An acceptor in a spherical valence band without spin–orbit coupling under uniaxial strain

The Luttinger parameters are γ₁ = 1 and γ₂ = γ₃ = 0.2. With spin-1 matrices J, in effective atomic units, H = 0.9p² − 0.6(p·J)² − J_z² − 1/r. Enclose E, the lowest level with F_z = L_z + J_z = 2 and odd parity, in the 3D continuum.

Bounds are rounded outwards (lower ones down, upper ones up), and each ε up to which W ≥ 0 is proved is rounded down. Gaps and percentages come from the printed numbers.

The bands' inverse masses are 0.6 and 1.8. At p = 0 the states J_z = 1, 0, −1 have energies −1, 0 and −1, so the lowest edge is E₀ = −1. The kinetic energy is ½p·Gp for a 9×9 matrix G, whose symmetric choice has eigenvalues 0 (×3), 1.2 (×5) and 3. The momenta commute, so 0.6iε_abc J_c can be added to G_ab for free, which makes them 0.6 (×8) and 4.2.

The kinetic energy is at least 0.3p², and the sector's lowest Coulomb level has n = 2, so E ≥ −1/(2·0.6·2²) − 1 ≥ −1.2084. From above, the trial function r e^(−λr) with nℓ, m, spin = 2p, 1, 1 has ⟨H⟩ = 0.54λ² − 0.5λ − 1, and λ = 0.46 gives E ≤ −1.1157.

To prove E ≥ ε, show that H − ε has no negative eigenvalue. For a share t of the kinetic energy, write H − ε = [t(p² + λ²)/2 − 1/r] + W. The bracket is diagonal in the Sturmians, which are Coulomb functions with the common exponent λ and ⟨1/r⟩ = 1. Its entries are tλn − 1, with n = radial nodes + ℓ + 1, so only the first few are negative. W is a sum of squares ‖Xψ‖². Projecting each Xψ on a few Sturmians can only lower it, and leaves a finite matrix (Bazley–Fox).

Take t = 0.59, λ = 0.74 and ε = −1.1616, so that W = ½p·(G − 0.59)p + diag(0.000058, 1.000058, 0.000058). Drop the last term, which is positive. Let c₁ to c₆ be ψ's coefficients on (nℓ, m, spin) = (2p, 1, 1), (3p, 1, 1), (4p, 1, 1), (4f, 3, −1), (4f, 2, 0), (4f, 1, 1). The bracket is nonnegative on all others, and on these it gives
  −0.1268c₁² + 0.3098c₂² + 0.7464c₃² + 0.7464c₄² + 0.7464c₅² + 0.7464c₆².
Projected on n ≤ 3, the term in p·(G − t)p adds
  0.3026(c₁ + 0.004076c₂ − 0.3136c₃ + (135/92)c₄ − (45√3/92)c₅ + (9√15/92)c₆)²
  + 0.003695(c₂ + (√10/5)c₃ − (24/49)c₄ + (8√3/49)c₅ − (8√15/245)c₆)²
  + 0.001850(c₃)²
  + 0.01914(c₄ − 0.4100c₅ + 0.1833c₆)²
  + 0.006864(c₅ − 0.08559c₆)²
  + 0.005762(c₆)².
The sum has the diagonal 0.176, 0.314, 0.779, 1.42, 0.974, 0.796. Eliminating c₆ down to c₁ gives the pivots 0.796, 0.962, 1.24, 0.763, 0.313, 0.0095. With no negative pivots, E ≥ −1.1616.

Now every square is projected on n ≤ N + 1 and ℓ ≤ max ℓ + 1. The upper bound is Rayleigh–Ritz's on n ≤ N, with its own λ, and both are checked in interval arithmetic.
N | max ℓ | functions | λ | t | lower | upper | gap/binding | seconds, given λ
2 | 1 | 1 | 0.75 | 0.56 | −1.161 | −1.115 | 0.31 | 0.08
3 | 2 | 2 | 0.7 | 0.59 | −1.1541 | −1.115 | 0.26 | 0.1
4 | 3 | 6 | 0.7 | 0.59 | −1.15132 | −1.1489 | 0.016 | 0.1
6 | 5 | 17 | 1 | 0.3 | −1.15051 | −1.15020 | 0.0021 | 0.1
8 | 6 | 31 | 1 | 0.3 | −1.150393 | −1.150325 | 4.5e-4 | 0.1
11 | 7 | 64 | 1.2 | 0.2 | −1.1503600 | −1.1503501 | 6.6e-5 | 0.1
15 | 8 | 104 | 1.5 | 0.13 | −1.1503541 | −1.15035258 | 1.0e-5 | 0.2
21 | 9 | 200 | 1.5 | 0.13 | −1.15035307 | −1.15035292 | 1.0e-6 | 0.2
The binding energy obeys 0.15035292 ≤ E₀ − E ≤ 0.15035307, and relative gaps use its lower end. The earlier lower bounds fall short of the best upper one by 39% (heaviest mass) and 7.5% (the worked projection).

Keeping only the lowest angular momenta, at N = 11 and the same λ, with t searched afresh:
max ℓ | its weight in ψ at N = 21 (uncertified) | lower | upper
1 | 0.8607 | −1.169 | −1.115
3 | 0.1383 | −1.15062 | −1.15000
5 | 9.7e-4 | −1.150365 | −1.1503439

At N = 11 and λ = 1.2, a small t leaves more Sturmians with tλn < 1, and a large t makes W ≥ 0 fail sooner:
t | 1/(tλ) | W ≥ 0 is proved up to ε = | lower
0.02 | 41.7 | −1.0144 | none found
0.05 | 16.7 | −1.0360 | none found
0.1 | 8.33 | −1.0720 | −1.150364
0.2 | 4.17 | −1.1440 | −1.1503600
0.39 | 2.14 | −1.2808 | −1.281

The best Ritz function's moments (uncertified), with the first trial's in brackets, are ⟨1/r⟩ ≈ 0.303 (0.230), ⟨r⟩ ≈ 4.23 (5.43), ⟨p²⟩ ≈ 0.437 (0.212), ⟨J_z⟩ ≈ 0.729 (1.00) and ⟨J_z²⟩ ≈ 0.999 (1.00).

Other levels, bounded the same way:
sector | level | lower | upper | level − E ≥ | ≤
F_z = 1, even | 1 | −1.62141 | −1.62137 | −0.47106 | −0.47101
F_z = 0, even | 1 | −1.09260 | −1.09259 | 0.05775 | 0.05777
F_z = 1, odd | 1 | −1.17282 | −1.17281 | −0.02247 | −0.02245

The sector's lowest level of H + gJ_z² is concave in g, and its slope is the mean ⟨J_z²⟩. So the chords between lower bounds at ±g and E ≤ −1.15035292 enclose that mean.
g | lower at g | lower at −g | mean ≥ | ≤
0.3 | −0.85076241 | −1.45009806 | 0.99863 | 0.99916
0.03 | −1.12038519 | −1.18032240 | 0.998924 | 0.998983
0.003 | −1.14735621 | −1.15334994 | 0.99890 | 0.99901